Lattice gas on the lattice of A15 chains, with V₁, V₂, V₃ and V₄′

The infinite lattice of A15 chains has sites (0,2,−1), (2,−1,0), (2,1,0), (0,2,1), (−1,0,2), (1,0,2), repeated with periods (4,0,0), (0,4,0) and (0,0,4), with metric R² = x² + y² + z². Each site has an occupation n = 0 or 1, and H = Σ V nᵢnⱼ, counting each pair once, with couplings labelled by symmetry class.

class | R² | example | pairs per site
1 | 4 | (2,−1,0) to (2,1,0) | 1
2 | 6 | (2,1,0) to (0,2,1) | 4
3 | 14 | (−2,1,0) to (1,0,2) | 8
4′ | 16 | (2,−3,0) to (2,1,0), a site at its midpoint | 1

Bound the least energy per site E₀ at each density θ from 0 to 1/2, for (V₁, V₂, V₃, V₄′) = (6, 5, 2, −2) and (4, 1, 1, −1).

With spatial averages θ = ⟨n⟩ and P = ⟨nᵢnⱼ⟩, the energy per site is E = V₁P₁ + 4V₂P₂ + 8V₃P₃ + V₄′P₄′. An inequality that holds in every state of a small cluster can be averaged over all the cluster's symmetry images. That makes it a linear constraint on these moments in any configuration, periodic or not. Below, a, b, c, … are the values on a cluster's sites, in order, and brackets give the classes of their pairs. Coexisting domains of two structures attain the chord between their points (θ, E). Kanamori's method proves a chord to be E₀ by writing E minus the chord as a sum of nonnegative terms.

For (6, 5, 2, −2), E = 6P₁ + 20P₂ + 16P₃ − 2P₄′. A search of periodic cells suggests these structures, with moments (θ, P₁, P₂, P₃, P₄′):
I: the empty lattice; (0, 0, 0, 0, 0); E = 0
II: particles only where z ≡ 1 mod 4 (6-site cell, space group P-4m2); (1/6, 0, 0, 0, 1/6); E = −1/3
III: particles only where z ≡ 1 mod 2 (6-site cell, space group P4₂/mmc); (1/3, 1/3, 0, 0, 1/3); E = 4/3
IV: particles only where y ≡ 0, 3 mod 4 (6-site cell, space group Pmm2); (1/2, 1/3, 1/6, 1/6, 1/2); E = 7

On the pair a (2,−3,0), b (2,1,0) [in class 4′], L₁ = ⟨b(1−a)⟩ = θ − P₄′ ≥ 0.
Chord I–II is exact, as E + 2θ = 2L₁ + 6P₁ + 20P₂ + 16P₃ ≥ 0.
On the 6-site cluster a (0,2,−1), b (2,−1,0), c (2,1,0), d (0,2,1), e (−1,0,2), f (1,0,2) [ad, bc, ef in class 1; ac, bf, cd, cf, de, df in 2; ab, ae, af, bd, be, ce in 3], the integer N = a+b+c+d+e+f has ⟨N⟩ = 6θ and ⟨N²⟩ = 6θ + 6P₁ + 12P₂ + 12P₃, so (N−1)(N−2) ≥ 0 gives L₂ = 1 − 6θ + 3P₁ + 6P₂ + 6P₃ ≥ 0.
Chord II–III is exact, as E − (10θ − 2) = 2L₁ + 2L₂ + 8P₂ + 4P₃ ≥ 0.
On (0,2,−1), (−2,−1,0), (1,0,2) [all pairs in class 3], (a+b+c−1)(a+b+c−2) ≥ 0 gives L₃ = 1 − 3θ + 3P₃ ≥ 0.
On (2,1,0), (0,2,1), (1,0,2) [all pairs in class 2], (a+b+c−1)(a+b+c−2) ≥ 0 gives L₄ = 1 − 3θ + 3P₂ ≥ 0.
On the sites of L₂, N = a+b+c+d+e+f has ⟨N⟩ = 6θ and ⟨N²⟩ = 6θ + 6P₁ + 12P₂ + 12P₃, so (N−2)(N−3) ≥ 0 gives L₅ = 1 − 4θ + P₁ + 2P₂ + 2P₃ ≥ 0.
Chord III–IV is exact, as E − (34θ − 10) = 2L₁ + (4/3)L₃ + (8/3)L₄ + 6L₅ ≥ 0.

So at chemical potential μ the ground state has θ = 1/6 for −2 < μ < 10 and θ = 1/3 for 10 < μ < 34. A linear program at fixed θ also bounds E₀, starting from the range that the one-site moment leaves each term alone (Fréchet's inequalities). The table gives its bound at the θ of II, III and IV as larger clusters are admitted, and the worst gap there, relative to the 28/9 by which III beats a random arrangement with the same θ, which has E = 40/9.

θ | 1/6 | 1/3 | 1/2 | gap
each term alone (Fréchet) | −1/3 | −2/3 | −1 | 257%
plus L on ≤ 3 sites | −1/3 | −2/3 | 5 | 64%
plus L on ≤ 6 sites | −1/3 | 4/3 | 7 | 0

For (4, 1, 1, −1), E = 4P₁ + 4P₂ + 8P₃ − P₄′. The candidates are:
I: θ = 0, E = 0
II: θ = 1/6, E = −1/6
V: particles only where y + z ≡ 1 mod 4 (6-site cell, space group Ama2); (1/3, 0, 1/12, 1/12, 1/3); E = 2/3
VI: particles only where x + y + z ≡ 3 mod 4 (6-site cell, space group R32); (1/2, 0, 1/4, 1/4, 1/2); E = 5/2

Chord I–II is exact, as E + θ = L₁ + 4P₁ + 4P₂ + 8P₃ ≥ 0.
On the tetrahedron a (2,−1,0), b (2,1,0), c (−1,0,2), d (3,0,2) [ab in 1; ad, bd in 2; ac, bc in 3; cd in 4′], N = a+b+c−d has ⟨N⟩ = 2θ and ⟨N²⟩ = 4θ + 2P₁ − 4P₂ + 4P₃ − 2P₄′, so N(N−1) ≥ 0 gives L₆ = θ + P₁ − 2P₂ + 2P₃ − P₄′ ≥ 0.
Chord II–V is exact, as E − (5θ − 1) = L₂ + L₆ ≥ 0.
Chord V–VI is exact, as E − (11θ − 3) = 3L₅ + L₆ ≥ 0.
So θ = 1/6 for −1 < μ < 5 and θ = 1/3 for 5 < μ < 11. At θ = 1/2 the linear program's bound, with Fréchet's inequalities always kept, drops from 5/2 to 3/2 without L₅ and 13/6 without L₆. No other single L matters there.

The searches whose results were kept took 0.02 s, with candidate clusters and inequalities already listed.